Rotating before bounding: the transverse-field Ising model on an open chain of four sites

Each site has a spin ½ with Pauli matrices X, Y, Z, and a string is a product of these. Enclose the lowest eigenvalue E₀ of
  (a) H = Z₁Z₂ + Z₂Z₃ + Z₃Z₄ − X₁ − X₂ − X₃ − X₄
  (b) H = Z₁Z₂ + 2Z₂Z₃ + Z₃Z₄ − 2X₁ − X₂ − X₃ − 2X₄
  (c) H = −3Z₁Z₂ − 4Z₂Z₃ − 3Z₃Z₄ − 3X₁ − 2X₂ − 2X₃ − 3X₄

Bounds, including intermediate ones, are rounded outwards (lower ones down, upper ones up). Percentages come from the rounded numbers as printed.

(a) A sum Σ aP of mutually anticommuting strings squares to Σ a², so it is at least −√(Σ a²). Splitting the terms into such groups,
  −X₂ + Z₁Z₂ ≥ −√(1 + 1) = −√2
  −X₃ + Z₂Z₃ ≥ −√(1 + 1) = −√2
  −X₄ + Z₃Z₄ ≥ −√(1 + 1) = −√2
  −X₁ ≥ −1
and E₀ ≥ −1 − 3√2 ≥ −5.2427.

A unitary U = exp(iθG/2) keeps the spectrum but changes this bound, so G and θ can be chosen to improve it. A string P that anticommutes with G becomes U†PU = cP + i·sPG, where c = cos θ and s = sin θ. G = Y₂Z₃ with c = 0.6, s = −0.8 sends
  Z₁Z₂ → 0.6Z₁Z₂ − 0.8Z₁X₂Z₃, Z₂Z₃ → 0.6Z₂Z₃ − 0.8X₂, −X₂ → −0.6X₂ − 0.8Z₂Z₃, −X₃ → −0.6X₃ + 0.8Y₂Y₃
and gives H′ = 0.6Z₁Z₂ − 0.8Z₁X₂Z₃ − 0.2Z₂Z₃ − 1.4X₂ + Z₃Z₄ − X₁ − 0.6X₃ + 0.8Y₂Y₃ − X₄.
G = Y₃Z₄ with c = 0.96, s = 0.28 sends
  −0.8Z₁X₂Z₃ → −0.768Z₁X₂Z₃ − 0.224Z₁X₂X₃Z₄, −0.2Z₂Z₃ → −0.192Z₂Z₃ − 0.056Z₂X₃Z₄, Z₃Z₄ → 0.96Z₃Z₄ + 0.28X₃, −0.6X₃ → −0.576X₃ + 0.168Z₃Z₄, −X₄ → −0.96X₄ − 0.28Y₃Y₄
and gives H″ = 0.6Z₁Z₂ − 0.768Z₁X₂Z₃ − 0.224Z₁X₂X₃Z₄ − 0.192Z₂Z₃ − 0.056Z₂X₃Z₄ − 1.4X₂ + 1.128Z₃Z₄ − 0.296X₃ − X₁ + 0.8Y₂Y₃ − 0.96X₄ − 0.28Y₃Y₄.

Grouping again,
  −X₁ − 0.768Z₁X₂Z₃ ≥ −1.261
  −1.4X₂ + 0.6Z₁Z₂ + 0.8Y₂Y₃ ≥ −1.721
  −0.296X₃ − 0.192Z₂Z₃ − 0.28Y₃Y₄ ≥ −0.451
  −0.96X₄ − 0.224Z₁X₂X₃Z₄ − 0.056Z₂X₃Z₄ + 1.128Z₃Z₄ ≥ −1.5
so E₀ ≥ −4.933.

For an upper bound, use the original H and start from the state with X₁ = X₂ = X₃ = X₄ = 1. Apply U in turn for
  G = Y₃Z₄, c₁ = 15/17, s₁ = −8/17
  G = Y₂Z₃, c₂ = 15/17, s₂ = −8/17
  G = Y₁Z₂, c₃ = 15/17, s₃ = −8/17
Only products of the fixed strings have nonzero means in the starting state, so ⟨Z₁Z₂⟩ = s₃ = −8/17, ⟨Z₂Z₃⟩ = s₂ = −8/17, ⟨Z₃Z₄⟩ = s₁ = −8/17, ⟨X₁⟩ = c₃ = 15/17, ⟨X₂⟩ = c₂c₃ = 225/289, ⟨X₃⟩ = c₁c₂ = 225/289, ⟨X₄⟩ = c₁ = 15/17. This gives ⟨H⟩ = −8/17 − 8/17 − 8/17 − 15/17 − 225/289 − 225/289 − 15/17 = −1368/289 ≤ −4.7335.

Hence −4.933 ≤ E₀ ≤ −4.7335, a gap of 4.2% of the trial energy's depth below the spectrum's mean (at 0). Numerically (uncertified) E₀ ≈ −4.7588, so the lower bound has 87% of the slack.

(b) Grouping the terms,
  −2X₁ + Z₁Z₂ ≥ −√(4 + 1) = −√5
  −X₃ + 2Z₂Z₃ ≥ −√(1 + 4) = −√5
  −2X₄ + Z₃Z₄ ≥ −√(4 + 1) = −√5
  −X₂ ≥ −1
and E₀ ≥ −1 − 3√5 ≥ −7.7083.

G = Y₂Z₃ with c = 0.96, s = 0.28 sends
  Z₁Z₂ → 0.96Z₁Z₂ + 0.28Z₁X₂Z₃, 2Z₂Z₃ → 1.92Z₂Z₃ + 0.56X₂, −X₂ → −0.96X₂ + 0.28Z₂Z₃, −X₃ → −0.96X₃ − 0.28Y₂Y₃
and gives H′ = 0.96Z₁Z₂ + 0.28Z₁X₂Z₃ + 2.2Z₂Z₃ − 0.4X₂ + Z₃Z₄ − 2X₁ − 0.96X₃ − 0.28Y₂Y₃ − 2X₄.

Grouping again,
  −2X₁ + 0.96Z₁Z₂ ≥ −2.219
  −0.4X₂ − 0.28Y₂Y₃ ≥ −0.489
  −0.96X₃ + 0.28Z₁X₂Z₃ + 2.2Z₂Z₃ ≥ −2.417
  −2X₄ + Z₃Z₄ ≥ −2.237
so E₀ ≥ −7.362.

For an upper bound, use the original H and start from the state with X₁ = X₂ = X₃ = X₄ = 1. Apply U in turn for
  G = Y₂Z₃, c₁ = 21/29, s₁ = −20/29
  G = Z₃Y₄, c₂ = 12/13, s₂ = −5/13
  G = Y₁Z₂, c₃ = 12/13, s₃ = −5/13
Then ⟨Z₁Z₂⟩ = s₃ = −5/13, ⟨Z₂Z₃⟩ = s₁ = −20/29, ⟨Z₃Z₄⟩ = s₂ = −5/13, ⟨X₁⟩ = c₃ = 12/13, ⟨X₂⟩ = c₁c₃ = 252/377, ⟨X₃⟩ = c₁c₂ = 252/377, ⟨X₄⟩ = c₂ = 12/13. This gives ⟨H⟩ = −5/13 + 2·(−20/29) − 5/13 − 2·(12/13) − 252/377 − 252/377 − 2·(12/13) = −2706/377 ≤ −7.1777.

Hence −7.362 ≤ E₀ ≤ −7.1777, a gap of 2.6% of the trial energy's depth below the spectrum's mean (at 0). Numerically E₀ ≈ −7.2034, so the lower bound has 86% of the slack.

(c) Grouping the terms,
  −3X₁ − 3Z₁Z₂ ≥ −√(9 + 9) = −3√2
  −2X₃ − 4Z₂Z₃ ≥ −√(4 + 16) = −2√5
  −3X₄ − 3Z₃Z₄ ≥ −√(9 + 9) = −3√2
  −2X₂ ≥ −2
and E₀ ≥ −2 − 6√2 − 2√5 ≥ −14.9575.

G = Y₂Z₃ with c = 0.96, s = −0.28 sends
  −3Z₁Z₂ → −2.88Z₁Z₂ + 0.84Z₁X₂Z₃, −4Z₂Z₃ → −3.84Z₂Z₃ + 1.12X₂, −2X₂ → −1.92X₂ − 0.56Z₂Z₃, −2X₃ → −1.92X₃ + 0.56Y₂Y₃
and gives H′ = −2.88Z₁Z₂ + 0.84Z₁X₂Z₃ − 4.4Z₂Z₃ − 0.8X₂ − 3Z₃Z₄ − 3X₁ − 1.92X₃ + 0.56Y₂Y₃ − 3X₄.

Grouping again,
  −3X₁ − 2.88Z₁Z₂ ≥ −4.159
  −0.8X₂ + 0.56Y₂Y₃ ≥ −0.977
  −1.92X₃ + 0.84Z₁X₂Z₃ − 4.4Z₂Z₃ ≥ −4.874
  −3X₄ − 3Z₃Z₄ ≥ −4.243
so E₀ ≥ −14.253.

For an upper bound, use the original H and start from the state with X₁ = X₂ = X₃ = X₄ = 1. Apply U in turn for
  G = Y₂Z₃, c₁ = 21/29, s₁ = 20/29
  G = Z₃Y₄, c₂ = 4/5, s₂ = 3/5
  G = Y₁Z₂, c₃ = 4/5, s₃ = 3/5
Then ⟨Z₁Z₂⟩ = s₃ = 3/5, ⟨Z₂Z₃⟩ = s₁ = 20/29, ⟨Z₃Z₄⟩ = s₂ = 3/5, ⟨X₁⟩ = c₃ = 4/5, ⟨X₂⟩ = c₁c₃ = 84/145, ⟨X₃⟩ = c₁c₂ = 84/145, ⟨X₄⟩ = c₂ = 4/5. This gives ⟨H⟩ = −3·(3/5) − 4·(20/29) − 3·(3/5) − 3·(4/5) − 2·(84/145) − 2·(84/145) − 3·(4/5) = −1954/145 ≤ −13.4758.

Hence −14.253 ≤ E₀ ≤ −13.4758, a gap of 5.8% of the trial energy's depth below the spectrum's mean (at 0). Numerically E₀ ≈ −13.6317, so the lower bound has 80% of the slack.